Handy–Bessis bounds for the potential 2/r − r² + 2r³ (two dimensions, ℓ = 0)

A particle in two dimensions has H = ½p² + V(r), with V = 2/r − r² + 2r³ and ħ = m = 1. Its angular momentum is ℓ = 0. Bound the lowest level of this sector, E₀.

Bounds, including derived ones, are rounded outwards (lower ones down, upper ones up). Unless stated otherwise, widths come from the printed numbers.

The reduced radial function u obeys −0.5u″ + Uu = Eu, with U = −0.125r⁻² + 2r⁻¹ − r² + 2r³, and vanishes at the origin like √r. The lowest state has no node, so μₜ = ∫rᵗ Gu dr, with G = √r, are the moments of a positive measure. For a test function Gh, (H − E)Gh = GR with
  R = −0.5h″ − 0.5r⁻¹h′ + (2r³ − r² + 2r⁻¹ − E)h.
At E = E₀, ∫GRu dr = 0. Taking h = rᵗ gives
  2μₜ₊₃ − μₜ₊₂ − Eμₜ + 2μₜ₋₁ − 0.5t²μₜ₋₂ = 0
With μ₀ = 1, in terms of E, μ₁, μ₋₁ and μ₂,
  μ₃ = 0.5E − μ₋₁ + 0.5μ₂
  μ₄ = −1 + 0.25E + 0.5Eμ₁ − 0.25μ₋₁ + 0.25μ₂
  μ₅ = 0.5 + 0.125E − μ₁ + 0.25Eμ₁ − 0.125μ₋₁ + 0.125μ₂ + 0.5Eμ₂
  μ₆ = (4 + E + 4E² + 28μ₁ + 2Eμ₁ − μ₋₁ − 8Eμ₋₁ − 15μ₂ + 8Eμ₂)/16

Their Hankel matrix must be positive, also when weighted by r⁻¹. For instance,
  μ₁μ₃ − μ₂² = 0.5Eμ₁ + 0.5μ₁μ₂ − μ₁μ₋₁ − μ₂² ≥ 0
  μ₂μ₄ − μ₃² = −0.25E² − μ₂ − 0.25Eμ₂ + Eμ₋₁ + 0.5Eμ₁μ₂ + 0.75μ₂μ₋₁ − μ₋₁² ≥ 0
Where that fails, some h has R > 0, which the integral above forbids at E₀. At E = 2,
  h = r + 10
  h′ = 1
  h″ = 0
  R = 2r⁴ + 19r³ − 10r² − 2r − 18 + 19.5r⁻¹
R is positive for r > 0, with minimum 8.7 at r ≈ 0.849. As h > 0 too, the local energy E + R/h exceeds E, and E₀ > 2 (Barta).
At E = 5.2,
  h = r⁵ − 5.7r⁴ + 10.3r³ − 4.4r² − 2.5r − 0.4
  h′ = 5r⁴ − 22.8r³ + 30.9r² − 8.8r − 2.5
  h″ = 20r³ − 68.4r² + 61.8r − 8.8
  R = 2r⁸ − 12.4r⁷ + 26.3r⁶ − 24.3r⁵ + 31.04r⁴ − 75.76r³ + 89.48r² − 42.15r + 5.88 + 0.45r⁻¹
R is positive for r > 0, with minimum 0.062 at r ≈ 1.37. Here h changes sign at r ≈ 1.82. Kept only where h < 0, so that hR < 0, the test function is a trial state of energy below E, so E₀ < 5.2.
The table has the best bounds found as more moments are used, each with an exactly checked h. Diagonalization guides the search for E. The interval's width is relative to the first excitation energy in this sector, E₁ − E₀ ≈ 4.55.

moments up to | matrix size | E₀ | width | seconds
r⁴ | 3 | ≥ 2.8 | — | 0.03
r⁶ | 4 | ≥ 4.0 | — | 0.04
r⁸ | 5 | [4.1, 5.08] | 0.22 | 0.05
r¹⁰ | 6 | [4.71, 5.07] | 0.079 | 0.06
r¹² | 7 | [4.730, 4.803] | 0.016 | 0.07
r¹⁴ | 8 | [4.774, 4.789] | 0.0033 | 0.08
r¹⁶ | 9 | [4.7783, 4.7808] | 5.5×10⁻⁴ | 0.1
r²⁰ | 11 | [4.779617, 4.77972] | 2.3×10⁻⁵ | 0.2
r²⁴ | 13 | [4.7796383, 4.7796421] | 8.4×10⁻⁷ | 0.2
r²⁸ | 15 | [4.77963897, 4.77963908] | 2.4×10⁻⁸ | 0.2

With moments up to r¹⁰: leaving out the matrix weighted by r⁻¹ changes the unrounded width by less than 3%. Any positive factor may multiply both the measure and the test function, which changes the recursion. With moments up to r¹⁰, and factors scaled to the diagonalized state's size:

factor | E₀ | width
exp(−0.4r) | [4.72, 5.01] | 0.064
exp(−r) | [4.65, 4.88] | 0.051
exp(−3r) | [4.732, 4.96] | 0.050
exp(−0.2r²) | [4.746, 4.90] | 0.034
exp(−0.5r²) | [4.740, 4.796] | 0.012
exp(−1.4r²) | [4.773, 4.7811] | 0.0018

With the factor exp(−1.4r²),
  R = −0.5h″ + (2.8r − 0.5r⁻¹)h′ + (2r³ − 4.92r² + 2.8 + 2r⁻¹ − E)h
  2μₜ₊₃ − 4.92μₜ₊₂ + [2.8(t + 1) − E]μₜ + 2μₜ₋₁ − 0.5t²μₜ₋₂ = 0
At E = 4.7,
  h = r³ + 0.3r² + 0.94r + 0.24
  h′ = 3r² + 0.6r + 0.94
  h″ = 6r + 0.6
  R = 2r⁶ − 4.32r⁵ + 0.404r⁴ + 2.3552r³ + 1.9292r² − 3.054r + 0.824 + 0.01r⁻¹
R is positive for r > 0, with minimum 0.012 at r ≈ 0.535. Also h > 0, so E₀ > 4.7.
At E = 4.83,
  h = r⁵ − 3r⁴ + r³ − 2.4r² − 2.1r − 0.493
  h′ = 5r⁴ − 12r³ + 3r² − 4.8r − 2.1
  h″ = 20r³ − 36r² + 6r − 4.8
  R = 2r⁸ − 10.92r⁷ + 16.76r⁶ + 2.25r⁵ − 17.902r⁴ − 2.784r³ + 19.85756r² − 10.917r + 1.60079 + 0.064r⁻¹
R is positive for r > 0, with minimum 0.0053 at r ≈ 0.430. Here h changes sign at r ≈ 3.01, so E₀ < 4.83.

moments up to | E₀ with this factor | width | seconds
r⁴ | ≥ 1.8 | — | 0.02
r⁶ | [4.71, 5.8] | 0.24 | 0.03
r⁸ | [4.732, 4.816] | 0.018 | 0.03
r¹⁰ | [4.773, 4.7811] | 0.0018 | 0.04
r¹² | [4.779595, 4.7803] | 1.5×10⁻⁴ | 0.07
r¹⁴ | [4.779599, 4.779652] | 1.2×10⁻⁵ | 0.08
r¹⁶ | [4.7796366, 4.7796402] | 7.9×10⁻⁷ | 0.1
r²⁰ | [4.77963898, 4.77963901] | 6.6×10⁻⁹ | 0.2

E₀ is concave in the coefficient of r³ in V, with slope ⟨r³⟩. The same method gives E₀ ≥ 4.6700084 at 1.9 and E₀ ≥ 4.8844213 at 2.1. The chords to E₀ ≤ 4.77963901 at 2 put ⟨r³⟩ in [1.047, 1.097], and diagonalization gives 1.071.

Let E* be the lowest level for ℓ = 1. With test functions r^(3/2) exp(−1.4r²) h,
  R = −0.5h″ + (2.8r − 1.5r⁻¹)h′ + (2r³ − 4.92r² + 5.6 + 2r⁻¹ − E)h
  2μₜ₊₃ − 4.92μₜ₊₂ + [2.8(t + 2) − E]μₜ + 2μₜ₋₁ − 0.5t(t + 2)μₜ₋₂ = 0
  μ₃ = −2.8 + 0.5E − μ₋₁ + 2.46μ₂
  μ₄ = (−19720 + 3075E − 10500μ₁ + 1250Eμ₁ − 4275μ₋₁ + 15129μ₂)/2500
  μ₅ = (−2175560 + 378225E − 1416500μ₁ + 153750Eμ₁ − 525825μ₋₁ + 1160867μ₂ + 62500Eμ₂)/125000
At E = 5.58,
  h = r³ + 6r² + 2r + 4.6
  h′ = 3r² + 12r + 2
  h″ = 6r + 12
  R = 2r⁶ + 7.08r⁵ − 25.52r⁴ + 7.78r³ + 13.088r² + 10.14r − 19.908 + 6.2r⁻¹
R is positive for r > 0, with minimum 0.23 at r ≈ 0.588. Also h > 0, so E* > 5.58.
At E = 5.68,
  h = r⁵ − 2.5r⁴ + 0.3r³ − 2.8r² − 4r − 2.93
  h′ = 5r⁴ − 10r³ + 0.9r² − 5.6r − 4
  h″ = 20r³ − 30r² + 1.8r − 5.6
  R = 2r⁸ − 9.92r⁷ + 12.9r⁶ + 6.844r⁵ − 20.024r⁴ − 6.184r³ + 29.5596r² − 18.73r + 3.4344 + 0.14r⁻¹
R is positive for r > 0, with minimum 0.0088 at r ≈ 1.09. Here h changes sign at r ≈ 2.92, so E* < 5.68.
Moments up to r²⁰ put E* in [5.67084699, 5.67084701], and E* − E₀ in [0.89120798, 0.89120803].